Weighted cluster bounds for the t–Jz model on a chain with four-rings and four sites per cell at n = 1/2

Spin-½ electrons move on an infinite one-dimensional lattice with sites A, B, C and D in each cell, and the operators c are projected so that no site is doubly occupied. Each cell's bonds, with the far end's cell offset in brackets, are of four types:
  α: A–B
  β: B–D
  γ: C–D
  δ: A–B(1), B–A(1)
Coordination numbers are 3 for A, 4 for B, 1 for C, and 2 for D.

  H = Σ_bonds [−t T_ij + Jz(Sᶻ_i Sᶻ_j − (1/4) n_i n_j)],

with T_ij = Σ_σ (c†_iσ c_jσ + h.c.), n_i = n_i↑ + n_i↓ and S_i the spin at i. Here t = 1 and Jz = 1. There are n = 1/2 electrons per site, or 2 per cell, with any magnetization, and e is the ground-state energy per site. How well do clusters of 2 to 10 sites bound e from below?

Bounds are rounded outwards (lower ones down, upper ones up). Unless stated otherwise, gaps and percentages come from the printed numbers.

Single bonds. First write H as a sum of two-site operators h.
  α, 1 per cell (1 = A, 2 = B): h = −T_12 + Sᶻ_1 Sᶻ_2 − 0.25 n_1 n_2. With N = 0 to 2 electrons the lowest levels are 0, −1 and −0.5.
  β, 1 per cell (1 = B, 2 = D): the same h as α.
  γ, 1 per cell (1 = C, 2 = D): the same h as α.
  δ, 2 per cell (1 = A, 2 = B): the same h as α.
The minima add, so e ≥ [−1 − 1 − 1 + 2 × (−1)]/4 = −1.2500.

Upper bounds come from trial states. Uncorrelated sites, filled at random, have energy −5/64. A Fermi sea with one fixed spin direction on each site (a net spin of 0.25 per site) gives e ≤ −0.7204. Matrix-product states of bond dimension 16, 40 and 100 give e ≤ −0.7766, −0.7833 and −0.7841. A gap is the distance from a lower bound to −0.7841, relative to the energy −5/64 + 0.7841 ≈ 0.7060 gained over the uncorrelated sites.

Anderson's clusters. Averaging a ground state over the lattice's symmetries keeps its energy and gives equivalent terms equal means. So if a cluster operator h has the same total coefficient, for each type of term, as one cell of H − μ Σ n_i, then 4e − 2μ = ⟨h⟩, which is at least the lowest level λ of h over all sectors of particle number and Sᶻ. Each bound has its own best μ, and a cluster's means refer to a mixture of the lowest states of h with the right density. Several clusters (I, II, …) may share h, and then their λ add. In equal sharing, each of them counts once for every symmetric copy that it has per cell. The table gives the lower bound on e when each total is shared equally, and when the shares are optimized. Sites are named by position, so B1 is site B of cell 1.
row | sites | shape | bonds | largest sector | equal weights | optimized | gap | seconds
(a) | A0 B0 D0; B0 C0 D0; A0 B0 A1 | path; path; path | 1α 1β; 1β 1γ; 1α 1δ | 6 | −1.0306 | −0.9938 | 30% | 0.2
(b) | B0 C0 D0; A0 B0 B1 | path; path | 1β 1γ; 1α 1δ | 6 | −1.0066 | −0.9943 | 30% | 0.1
(c) | A0 B0 C0 D0; A0 B0 A1 B1 | path; 4-ring | 1α 1β 1γ; 2α 2δ | 12 | −1.0107 | −0.9864 | 29% | 0.2
(d) | A0 B0 C0 D0; A0 B1 C1 D1 | path; path | 1α 1β 1γ; 1β 1γ 1δ | 12 | −1.0733 | −1.0733 | 41% | 0.1
(e) | A0 B0 C0 D0 A1 | tree | 1α 1β 1γ 1δ | 30 | −0.9346 | −0.9346 | 21% | 0.1
(f) | A0 B0 C0 D0 A1 B1 | 4-ring, two dangling sites | 2α 1β 1γ 2δ | 90 | −0.9324 | −0.9207 | 19% | 0.3
(g) | A0 A1 B1 C1 D1 A2 | tree | 1α 1β 1γ 2δ | 90 | −0.8780 | −0.8780 | 13% | 0.2
(h) | A0 B0 C0 D0 A1 B1 D1 | 4-ring, three dangling sites | 2α 2β 1γ 2δ | 210 | −0.9207 | −0.9151 | 19% | 0.6
(i) | A0 B0 A1 B1 C1 D1 A2 | 4-ring, three dangling sites | 2α 1β 1γ 3δ | 210 | −0.8670 | −0.8471 | 8.9% | 0.7
(j) | A0 B0 A1 B1 C1 D1 A2 B2 | two 4-rings, two dangling sites | 3α 1β 1γ 4δ | 560 | −0.8492 | −0.8214 | 5.3% | 2
(k) | A0 B0 D0 A1 B1 C1 D1 A2 B2 | two 4-rings, three dangling sites | 3α 2β 1γ 4δ | 1680 | −0.8678 | −0.8210 | 5.2% | 9
(l) | A0 B0 A1 B1 C1 D1 A2 B2 B3 | two 4-rings, three dangling sites | 3α 1β 1γ 5δ | 1680 | −0.8515 | −0.8190 | 4.9% | 6
(m) | B0 A1 B1 A2 B2 C2 D2 A3 B3 B4 | two 4-rings, four dangling sites | 3α 1β 1γ 6δ | 4200 | −0.8506 | −0.8175 | 4.7% | 19
With equal weights (c), (d), (h), (k), (l) and (m) each lose to some smaller cluster. Optimized, (i) with 7 sites beats every equal-weight row. At equal size, optimized (g) beats (f) despite having fewer bonds.

Number the sites as listed, from 1. Row (b) has bonds β 13, γ 23 in I and α 12, δ 13 in II. Its optimized weights, at μ = −0.5, round to
  h on I = −T_13 − T_23 + Sᶻ_1 Sᶻ_3 + Sᶻ_2 Sᶻ_3 − 0.25 n_1 n_3 − 0.25 n_2 n_3 + 0.5 n_2 + 0.5 n_3.
  h on II = −T_12 − 2 T_13 + Sᶻ_1 Sᶻ_2 + 2 Sᶻ_1 Sᶻ_3 − 0.25 n_1 n_2 − 0.5 n_1 n_3 + 0.5 n_1 + 0.38 n_2 + 0.12 n_3.
With 0, 1, 2, … electrons the lowest levels are about 0.00, −1.071, −1.071, 0.00 on I; 0.00, −1.909, −1.906, −0.50 on II. The proved minima give e ≥ [−1.0707 − 1.9087 − 0.5 × 2]/4 ≥ −0.9949. A separate certificate, not shown, has less rounded coefficients, and its own minima over all particle numbers give −0.9943.

Row (c) has bonds α 12, β 24, γ 34 in I and α 12 34, δ 14 23 in II. Its optimized weights, at μ = −0.33, round to
  h on I = −T_24 − T_34 + 0.29 Sᶻ_1 Sᶻ_2 + Sᶻ_2 Sᶻ_4 + Sᶻ_3 Sᶻ_4 + 0.07 n_1 n_2 − 0.25 n_2 n_4 − 0.25 n_3 n_4 + 0.2 n_2 + 0.33 n_3 + 0.33 n_4.
  h on II = −(T_12 + T_34)/2 − 2(T_14 + T_23)/2 + 0.71(Sᶻ_1 Sᶻ_2 + Sᶻ_3 Sᶻ_4)/2 + 2(Sᶻ_1 Sᶻ_4 + Sᶻ_2 Sᶻ_3)/2 − 0.32(n_1 n_2 + n_3 n_4)/2 − 0.5(n_1 n_4 + n_2 n_3)/2 + 0.33(n_1 + n_3)/2 + 0.13(n_2 + n_4)/2.
The levels are about 0.00, −1.119, −1.120, −1.122, −0.14 on I; 0.00, −1.39, −2.165, −1.72, −1.04 on II. The proved minima give e ≥ [−1.1223 − 2.1653 − 0.33 × 2]/4 = −0.9869. A separate certificate with less rounded coefficients gives −0.9864.

Row (f) has bonds α 12 56, β 24, γ 34, δ 16 25. Its optimized weights, at μ = −0.4, round to
  h = −0.64 T_12 − 0.36 T_56 − T_24 − T_34 − 0.47 T_16 − 1.53 T_25 + 0.77 Sᶻ_1 Sᶻ_2 + 0.23 Sᶻ_5 Sᶻ_6 + Sᶻ_2 Sᶻ_4 + Sᶻ_3 Sᶻ_4 + 0.25 Sᶻ_1 Sᶻ_6 + 1.75 Sᶻ_2 Sᶻ_5 + 0.27 n_1 n_2 − 0.52 n_5 n_6 − 0.25 n_2 n_4 − 0.25 n_3 n_4 − 0.9 n_1 n_6 + 0.4 n_2 n_5 + 0.3 n_1 + 0.1 n_5 − 0.2 n_2 + 0.6 n_6 + 0.4 n_3 + 0.4 n_4.
The levels are about 0.00, −2.03, −2.74, −2.883, −2.880, −2.25, −0.90. The proved minimum gives e ≥ [−2.8826 − 0.4 × 2]/4 ≥ −0.9207.

Row (j) has bonds α 12 34 78, β 46, γ 56, δ 14 23 38 47. In its certificate, at μ = −0.35, h is the sum over rows of the coefficient times the average of the operators.
operators | equal share | mean at equal shares (uncertified) | optimized coefficient, rounded
T_ij on α bonds, total −1:
  T_12, T_78 | 2/3 | 0.59 | −0.22
  T_34 | 1/3 | 0.24 | −0.78
T_ij on δ bonds, total −2:
  T_14, T_47 | 1/2 | 0.54 | −1.23
  T_23, T_38 | 1/2 | 0.64 | −0.77
Sᶻ_i Sᶻ_j on α bonds, total 1:
  Sᶻ_1 Sᶻ_2, Sᶻ_7 Sᶻ_8 | 2/3 | −0.04 | −0.07
  Sᶻ_3 Sᶻ_4 | 1/3 | −0.02 | 1.07
n_i n_j on α bonds, total −0.25:
  n_1 n_2, n_7 n_8 | 2/3 | 0.19 | −0.2
  n_3 n_4 | 1/3 | 0.30 | −0.05
Sᶻ_i Sᶻ_j on δ bonds, total 2:
  Sᶻ_1 Sᶻ_4, Sᶻ_4 Sᶻ_7 | 1/2 | −0.02 | 1.34
  Sᶻ_2 Sᶻ_3, Sᶻ_3 Sᶻ_8 | 1/2 | −0.05 | 0.66
n_i n_j on δ bonds, total −0.5:
  n_1 n_4, n_4 n_7 | 1/2 | 0.21 | 0.09
  n_2 n_3, n_3 n_8 | 1/2 | 0.20 | −0.59
n_i on A, total 0.35:
  n_1, n_7 | 2/3 | 0.50 | −0.05
  n_3 | 1/3 | 0.55 | 0.4
n_i on B, total 0.35:
  n_2, n_8 | 2/3 | 0.53 | 0.36
  n_4 | 1/3 | 0.56 | −0.01
The terms that leave no choice add −T_46 − T_56 + Sᶻ_4 Sᶻ_6 − 0.25 n_4 n_6 + Sᶻ_5 Sᶻ_6 − 0.25 n_5 n_6 + 0.35 n_5 + 0.35 n_6.
The levels are about 0.00, −1.57, −2.30, −2.586, −2.587, −2.587, −2.46, −2.07, −1.10. The proved minimum gives e ≥ [−2.5869 − 0.35 × 2]/4 ≥ −0.8218. A separate certificate with less rounded coefficients gives −0.8214. Equal weights let ⟨T_12⟩ exceed ⟨T_34⟩ by 0.35, and the optimum brings both to about 0.50.

Reweighting (j) gains 0.0278, or 43% of its gap at equal weights. By the unrounded bounds of separate runs, reweighting only T_ij gives 80% of that gain, only n_i n_j gives 11%, only Sᶻ_i Sᶻ_j gives 9% and only n_i gives 2%. Reweighting all but T_ij gives 60%, all but n_i n_j gives 98%, all but Sᶻ_i Sᶻ_j gives 84% and all but n_i gives 98%.

The gap 0.0373 of (j) splits among the terms of H by the difference of their uncertified means:
term | coefficient per site | mean in the bound | in the best trial state | part of the gap
T_ij on α bonds | −0.25 | 0.498 | 0.560 | −0.016
T_ij on β bonds | −0.25 | 0.457 | 0.428 | 0.007
T_ij on γ bonds | −0.25 | 0.854 | 0.873 | −0.005
T_ij on δ bonds | −0.5 | 0.559 | 0.454 | 0.053
Sᶻ_i Sᶻ_j on α bonds | 0.25 | −0.036 | −0.040 | −0.001
n_i n_j on α bonds | −0.0625 | 0.220 | 0.197 | 0.001
Sᶻ_i Sᶻ_j on β bonds | 0.25 | −0.039 | −0.044 | −0.001
n_i n_j on β bonds | −0.0625 | 0.249 | 0.259 | −0.001
Sᶻ_i Sᶻ_j on γ bonds | 0.25 | −0.009 | −0.010 | −0.0003
n_i n_j on γ bonds | −0.0625 | 0.0501 | 0.0496 | 0.00003
Sᶻ_i Sᶻ_j on δ bonds | 0.5 | −0.023 | −0.019 | 0.002
n_i n_j on δ bonds | −0.125 | 0.200 | 0.216 | −0.002

Result: −0.8175 ≤ e ≤ −0.7841, a gap of 4.7%. The lower bound comes from row (m), by a separate certificate that is not shown. The best mean-field energy found, −0.7204, is too high by 0.0637 to 0.0971.